Spectral gap of a quantum graph with eleven vertices and twelve wires

The wires are BC, BE, CG of length 1; AE, AH, BD, CI, DF, DG, EJ of length 2; AB, GK of length 3. The Hamiltonian is −d²/dx², with ψ continuous and outgoing slopes that add up to zero at each vertex, so λ₁ = 0. Bound the gap λ₂. Does deleting a wire raise it or lower it?

Bounds are rounded outwards (lower ones down, upper ones up). Percentages and ratios come from the printed bounds.

Cutting AH, CI, DF, EJ or GK disconnects the graph, so rearrangement compares it only with an interval of the same length 23 (Nicaise): λ₂ ≥ π²/529 ≥ 0.0186.

From above, take ψ linear on each wire, with A = −8, B = −1, C = 3, D = 4, E = −5, F = 5, G = 6, H = −10, I = 4, J = −6, K = 10.

wire | ℓ | ∫ψ′² | ∫ψ | ∫ψ²
AB | 3 | 49/3 | −27/2 | 73
AE | 2 | 9/2 | −13 | 86
AH | 2 | 2 | −18 | 488/3
BC | 1 | 16 | 1 | 7/3
BD | 2 | 25/2 | 3 | 26/3
BE | 1 | 16 | −3 | 31/3
CG | 1 | 9 | 9/2 | 21
CI | 2 | 1/2 | 7 | 74/3
DF | 2 | 1/2 | 9 | 122/3
DG | 2 | 2 | 10 | 152/3
EJ | 2 | 1/2 | −11 | 182/3
GK | 3 | 16/3 | 24 | 196
all | 23 | 511/6 | 0 | 2210/3

Its mean is zero, so λ₂ ≤ (511/6)/(2210/3) = 511/4420 ≤ 0.1157.

On all such functions, ∫ψ′² − 0.114∫ψ² has the diagonal (1.067, 2.567, 2.348, 1.272, 1.81, 0.424, 1.605, 0.424, 0.424, 0.424, 0.2193) and the off-diagonals −1.019 for ℓ = 1, −0.538 for ℓ = 2 and −0.3903 for ℓ = 3. Of its pivots 1.07, 2.42, 1.92, 1.13, 0.697, 0.131, −0.969, 0.326, 0.351, 0.317, 0.0070, one is negative, so these functions' gap exceeds 0.114. The rest of a general ψ vanishes at the vertices, adds its energy without a cross term, and costs at least π²/9. By Cauchy–Schwarz, 1/λ₂ ≤ 1/0.114 + 9/π², so λ₂ ≥ 0.1032. Dividing the wires into equal elements, the same two arguments give:

length | nodes | lower | upper | width/upper | time
1 | 22 | 0.1088 | 0.1101 | 1.2% | 1 ms
1/2 | 45 | 0.10904 | 0.10935 | 0.28% | 3 ms
1/4 | 91 | 0.109087 | 0.109163 | 0.070% | 7 ms
1/8 | 183 | 0.109097 | 0.109117 | 0.018% | 20 ms

On a wire of length ℓ, a solution of energy k² is fixed by its end values, which allows an exact count. The number of levels below k² is Σ⌊kℓ/π⌋ plus the number of negative Gaussian pivots of the vertex matrix with diagonal Σ cot kℓ and off-diagonals −1/sin kℓ.

Here every kℓ is below π, so only the pivots count.

k | pivots, A to K | count
0.3303 | 3.23, 7.33, 5.82, 3.42, 2.11, 0.401, −2.88, 1.01, 1.06, 0.972, 6.2×10⁻⁵ | 1
0.33031 | 3.23, 7.33, 5.82, 3.42, 2.11, 0.401, −2.88, 1.01, 1.06, 0.972, −8.7×10⁻⁵ | 2

The count alone gives 0.1090980 ≤ λ₂ ≤ 0.1091047, and its lower bound is 5.9 times the first one.

Deleting a wire removes both a connection and some length. The same count is repeated for each wire that lies on a loop.

deleted | trial ψ at its vertices | new λ₂ ≥ | new λ₂ ≤ | change of midpoint
AB | −8, −1 | 0.090265 | 0.090266 | −17%
BD | −1, 4 | 0.070073 | 0.070074 | −36%
BC | −1, 3 | 0.047414 | 0.047415 | −57%
BE | −1, −5 | 0.051224 | 0.051225 | −53%
AE | −8, −5 | 0.096516 | 0.096517 | −12%
CG | 3, 6 | 0.059839 | 0.059840 | −45%
DG | 4, 6 | 0.10017 | 0.10018 | −8.2%

Among these, the largest fall is 57%, for BC.